Two proposed lower bounds for three attracting masses, 1, 1 and 1

In the 3D continuum (ħ = 1), three particles with masses 1, 1 and 1 have
H = p₁²/2 + p₂²/2 + p₃²/2 − 5/r₁₂ − 5/r₁₃ − 1/r₂₃.
E is the bottom of the spectrum at zero total momentum, with no exchange symmetry imposed.
Test these claims.
(a) E is concave in the inverse masses and couplings, so they may be replaced by their means, 1 and 11/3. Hall and Post's bound then gives E ≥ −(9/8)·(11/3)²/1.
(b) Replace each −g/r by its tangent in r², −3g/(2d) + gr²/(2d³), with g/d³ = 5mᵢmⱼ. All six modes then have frequency √15, so E ≥ 3√15 − 1.5·(125^(1/3) + 125^(1/3) + 5^(1/3)).

Final and intermediate bounds are rounded outwards (lower ones down, upper ones up) unless marked otherwise, with their coefficients rounded in the safe direction. The gap comes from the printed bounds.

1. A trial state. Any state's mean energy bounds E from above. Put r₁₂ = x + y, r₁₃ = x + z, r₂₃ = y + z, with volume r₁₂r₁₃r₂₃ dx dy dz. For the weight exp(−αx − βy − γz), let Π = αβγ. In units of 1/Π³, the overlap (the integral of 1) is 2(α + β + γ)(αβ + αγ + βγ) − 4Π, and the integral of 1/r₁₂ is 2α²β² + (α + β + γ)Π. By parts, ψ = e^(−F) has ⟨p²⟩ = ⟨∇²F⟩/2. Take ψ = exp(−r₁₂ − r₁₃ − r₂₃/2).
ψ² has (α, β, γ) = (4, 3, 3), Π = 36 and overlap 2·10·33 − 4·36 = 516. 1/r₁₂ gives 2·12² + 360 = 648, 1/r₁₃ gives 2·12² + 360 = 648 and 1/r₂₃ gives 2·9² + 360 = 522.
Then p₁² gives 648 + 648 = 1296, p₂² gives 648 + (1/2)·522 = 909 and p₃² gives 648 + (1/2)·522 = 909. The kinetic energy is (1/2)·1296 + (1/2)·909 + (1/2)·909 = 1557 and the net attraction is 5·648 + 5·648 + 522 = 7002.
Multiplying the exponents by λ gives ⟨H⟩ ≤ 3.0175λ² − 13.569λ. At λ ≈ 2.248, E ≤ −13.569²/(4·3.0175) ≤ −15.25.

2. A bound that holds. Each of these momenta is conjugate to its pair's separation, and is squared using p₁ + p₂ + p₃ = 0:
k₁₂ = 0.32p₁ − 0.68p₂, k₁₂² = 0.32p₁² + 0.68p₂² − 0.2176p₃²
k₁₃ = 0.32p₁ − 0.68p₃, k₁₃² = 0.32p₁² − 0.2176p₂² + 0.68p₃²
k₂₃ = p₂/2 − p₃/2, k₂₃² = −p₁²/4 + p₂²/2 + p₃²/2
The kinetic energy is at least 0.86k₁₂² + 0.86k₁₃² + 0.204k₂₃², term by term:
p₁²: 0.32·0.86 + 0.32·0.86 − (1/4)·0.204 ≤ 1/2
p₂²: 0.68·0.86 − 0.2176·0.86 + (1/2)·0.204 ≤ 1/2
p₃²: −0.2176·0.86 + 0.68·0.86 + (1/2)·0.204 ≤ 1/2
As ak² − g/r ≥ −g²/(4a), E ≥ −(2·25/0.86 + 1/0.204)/4 ≥ −15.77.

3. The claims.
(a) comes to −15.13 (rounded down), and is false: the trial state lies at least 0.12 below it. Concavity runs the other way: the symmetric system is the mean of the six relabellings of this one, so its energy is at least E.
(b) comes to −5.95 (rounded down), and is false: the trial state lies at least 9.3 below it. −1/r is concave in r², so its tangents lie above it, and the number is an upper bound.

Result: −15.77 ≤ E ≤ −15.25. The gap is 3.4% of the trial state's total binding, 15.25.